Boundary terms in a cluster bound for the periodic Anderson model on the comb at n = 5/4

Spin-½ electrons move on an infinite one-dimensional lattice with sites A and B in each cell. Each site i also has a second orbital, labelled i′. Each cell's bonds, with the far end's cell offset in brackets, are of two types:
  α (backbone): A–A(1), with t = 1
  β (teeth): A–B, with t = 1.5
Coordination numbers are 3 for A, and 1 for B.

  H = −Σ_bonds t T_ij + Σ_sites [U₂ d_i′ + ε′ n_i′ − v T_ii′],

with T_ij = Σ_σ (c†_iσ c_jσ + h.c.), n_i = n_i↑ + n_i↓ and d_i = n_i↑ n_i↓. Here U₂ = 8, ε′ = −2 and v = 0.5. There are n = 5/4 electrons per site, or 5/2 per cell, and e is the ground-state energy per site.

Take the cluster A0 B0 A1, with sites numbered 1 to 3 in that order. Sites are named by position, so B1 is site B of cell 1. Which equalities between the means of equivalent operators raise its lower bound on e most, starting from equal weights?

Bounds are rounded outwards (lower ones down, upper ones up). Gaps and percentages come from the printed numbers.

Averaging a ground state over the lattice's symmetries keeps its energy and gives equivalent terms equal means. So if a cluster operator h has the same total coefficient, for each type of term, as one cell of H − μ Σ (n_i + n_i′), then 2e − 2.5μ = ⟨h⟩, which is at least the lowest level λ of h over all sectors of particle number and Sᶻ. Each bound has its own best μ, and a cluster's means refer to a mixture of the lowest states of h with the right density. The cluster has the bonds α 13, β 12. Equal weights give
  h = −0.25(T_11′ + T_33′) − 0.5 T_22′ − T_13 − 1.5 T_12 + 4(d_1′ + d_3′) + 8 d_2′ − (n_1′ + n_3′) − 2 n_2′ − μ[0.5(n_1 + n_1′ + n_3 + n_3′) + (n_2 + n_2′)],
and e ≥ −3.1965 at μ ≈ −1.98. The largest sector has 400 states. Some of the means that should agree are (uncertified)
  n_1′ 0.575, n_3′ 0.795;
  T_11′ 0.645, T_33′ 0.494;
  n_1 1.001, n_3 0.439.

Upper bounds come from trial states. Uncorrelated sites, filled at random so as to minimize just the on-site terms, have energy about −2.1628. A Hartree–Fock state (local spins up to 0.43 per orbital, a net spin of 0.40 per site) gives e ≤ −2.8499. Matrix-product states of bond dimension 16, 40 and 100 give e ≤ −2.8538, −2.8644 and −2.8670. A gap is the distance from a lower bound to −2.8670, relative to the energy −2.1628 + 2.8670 = 0.7042 gained over the uncorrelated sites.

If operators F and G are equivalent in the lattice, a multiple of F − G may be added to h, and the best one forces ⟨F⟩ = ⟨G⟩. We write S_i for the spin at i, X_ij = Σ_σ (c†_iσ c_jσ + h.c.) n_i,−σ, Y_ij = Σ_σ (c†_iσ c_jσ + h.c.)(n_i,−σ − n_j,−σ)², S_ij = ½ c†_i σ c_j + h.c. (σ being the Pauli matrices) and R_kij = c†_k↑ c†_k↓ (c_i↓ c_j↑ + c_j↓ c_i↑) + h.c. For the five types of operator whose means disagree most, among simple ones on up to three orbitals, imposing just the most violated relation gives
  n_1 − n_3, with mean 0.562: e ≥ −3.1302;
  n_1 n_3′ − n_1′ n_3, with mean 0.548: e ≥ −3.1828;
  X_13 − X_31, with mean 0.347: e ≥ −3.1467;
  n_3′ T_13 − n_1′ T_13, with mean 0.294: e ≥ −3.1949;
  Y_11′ − Y_33′, with mean 0.241: e ≥ −3.1870.
Each step below makes such trials and keeps the best, reoptimizing all coefficients. An arrow is a translation, and ~ another symmetry.
step | F | G | their sites | ⟨F⟩, ⟨G⟩ before | both after | lower bound | its rise as a share of the starting gap
1 | n_1 | n_3 | A0 → A1 | 1.001, 0.439 | 0.754 | −3.1302 | 20%
2 | n_1 T_33′ | n_3 T_11′ | A0 A1 ~ A1 A0 | 0.433, 0.288 | 0.347 | −3.1246 | 1.7%
3 | n_1 T_1′3 | n_3 T_13′ | A0 A1 ~ A1 A0 | 0.151, 0.016 | 0.063 | −3.1230 | 0.5%
4 | X_33′ | X_11′ | A1 → A0 | 0.293, 0.230 | 0.257 | −3.1207 | 0.7%
5 | S_1′·S_33′ | S_3′·S_11′ | A0 A1 ~ A1 A0 | 0.115, 0.066 | 0.083 | −3.1194 | 0.4%
6 | R_11′3 | R_313′ | A0 A1 ~ A1 A0 | 0.267, 0.232 | 0.249 | −3.1186 | 0.2%
7 | n_1 n_1′ | n_3 n_3′ | A0 → A1 | 0.422, 0.357 | 0.418 | −3.1182 | 0.1%
8 | n_3′ | n_1′ | A1 → A0 | 0.663, 0.643 | 0.637 | −3.1177 | 0.2%
9 | n_1′ T_33′ | n_3′ T_11′ | A0 A1 ~ A1 A0 | 0.457, 0.439 | 0.446 | −3.1175 | 0.1%
10 | X_1′3 | X_3′1 | A0 A1 ~ A1 A0 | 0.038, 0.027 | 0.032 | −3.1173 | 0.1%
11 | S_1·S_3′ | S_1′·S_3 | A0 A1 ~ A0 A1 | −0.028, −0.037 | −0.030 | −3.1170 | 0.1%
12 | T_33′ | T_11′ | A1 → A0 | 0.612, 0.605 | 0.607 | −3.1169 | 0.03%

At step 2 the largest mismatch, 0.198 between T_33′ and T_11′, would have gained 0.0024, against 0.0056 for the one kept. Steps 2, 3, 4, 5, 6, 7, 9, 10 and 11 bring in operators that h did not contain. Rounded to three decimals, the final certificate, at μ = −1.962, adds to h
  0.441(n_1 − n_3) + 0.105(n_1 T_33′ − n_3 T_11′) + 0.112(n_1 T_1′3 − n_3 T_13′) + 0.103(X_33′ − X_11′) + 0.059(S_1′·S_33′ − S_3′·S_11′) + 0.101(R_11′3 − R_313′) + 0.125(n_1 n_1′ − n_3 n_3′) + 0.125(n_3′ − n_1′) + 0.048(n_1′ T_33′ − n_3′ T_11′) + 0.104(X_1′3 − X_3′1) + 0.15(S_1·S_3′ − S_1′·S_3) + 0.072(T_33′ − T_11′).
With 0, 1, 2, … electrons the lowest levels are about 0.00, −0.66, −1.28, −1.328, −1.329, −1.329, −0.55, 0.69, 3.66, 7.07, 11.12, 15.69, 23.70. The proved minimum gives e ≥ [−1.3291 − 1.962 × 2.5]/2 ≥ −3.1171. A separate certificate, not shown, has less rounded coefficients, and its own minimum over all particle numbers gives −3.1169.

Optimizing the weights of H's terms imposes 4 relations and gives −3.1262. Whole families (on any orbitals, primed or not), with P_ij = c†_i↑ c†_i↓ c_j↓ c_j↑ + h.c., add to that:
family | more relations | lower bound | share of that gap closed
+ S_k·S_ij | 6 | −3.1187 | 2.9%
+ T_ij | 1 | −3.1190 | 2.8%
+ n_k T_ij | 6 | −3.1193 | 2.7%
+ d_k T_ij | 6 | −3.1206 | 2.2%
+ n_k S_i·S_j | 6 | −3.1219 | 1.7%
+ R_kij | 6 | −3.1221 | 1.6%
+ X_ij | 6 | −3.1222 | 1.5%
+ S_i·S_j | 2 | −3.1224 | 1.5%
+ Y_ij | 2 | −3.1227 | 1.4%
+ d_k S_i·S_j | 6 | −3.1245 | 0.7%
+ n_k n_i n_j | 2 | −3.1252 | 0.4%
+ n_i n_j | 2 | −3.1256 | 0.2%
+ P_ij | 2 | −3.1256 | 0.2%
+ n_i d_j | 6 | −3.1258 | 0.2%
+ the families on up to two orbitals together | 24 | −3.1168 | 3.6%
+ the families on up to three orbitals together | 62 | −3.1165 | 3.7%
The first eight families' largest mismatches at the optimized weights are S_1′·S_33′ 0.120 against S_3′·S_11′ 0.063; T_1′3 0.452 against T_13′ 0.276; n_3′ T_1′3 0.425 against n_1′ T_13′ 0.281; d_1 T_33′ 0.051 against d_3 T_11′ 0.029; n_1′ S_1·S_3′ −0.022 against n_3′ S_1′·S_3 −0.054; R_311′ 0.173 against R_133′ 0.108; X_31′ 0.180 against X_13′ 0.109; S_1·S_3′ −0.019 against S_1′·S_3 −0.048.
The families d_i and d_i d_j, with three relations in all, gain next to nothing alone and have no row. The last row took 3 s from a warm start, and the twelve chosen relations reach 99.5% of its gain over their starting point.

The gap 0.2495 of the best bound splits among the terms of H by the difference of their uncertified means:
term | coefficient per site | mean in the bound | in the best trial state | part of the gap
d_i′ on A | 4 | 0.0009 | 0.0011 | 0.001
n_i′ on A | −1 | 0.644 | 0.748 | −0.104
T_ii′ on A | −0.25 | 0.606 | 0.670 | −0.016
d_i′ on B | 4 | 0.00048 | 0.00049 | 0.00004
n_i′ on B | −1 | 0.786 | 0.865 | −0.079
T_ii′ on B | −0.25 | 0.492 | 0.548 | −0.014
T_ij on α bonds | −0.5 | 1.447 | 0.768 | 0.340
T_ij on β bonds | −0.75 | 0.925 | 0.763 | 0.122

Result: −3.1165 ≤ e ≤ −2.8670, a gap of 35%. The lower bound comes from adding the families on up to three orbitals together, by a separate certificate that is not shown. The best mean-field energy found, −2.8499, is too high by 0.0171 to 0.2666.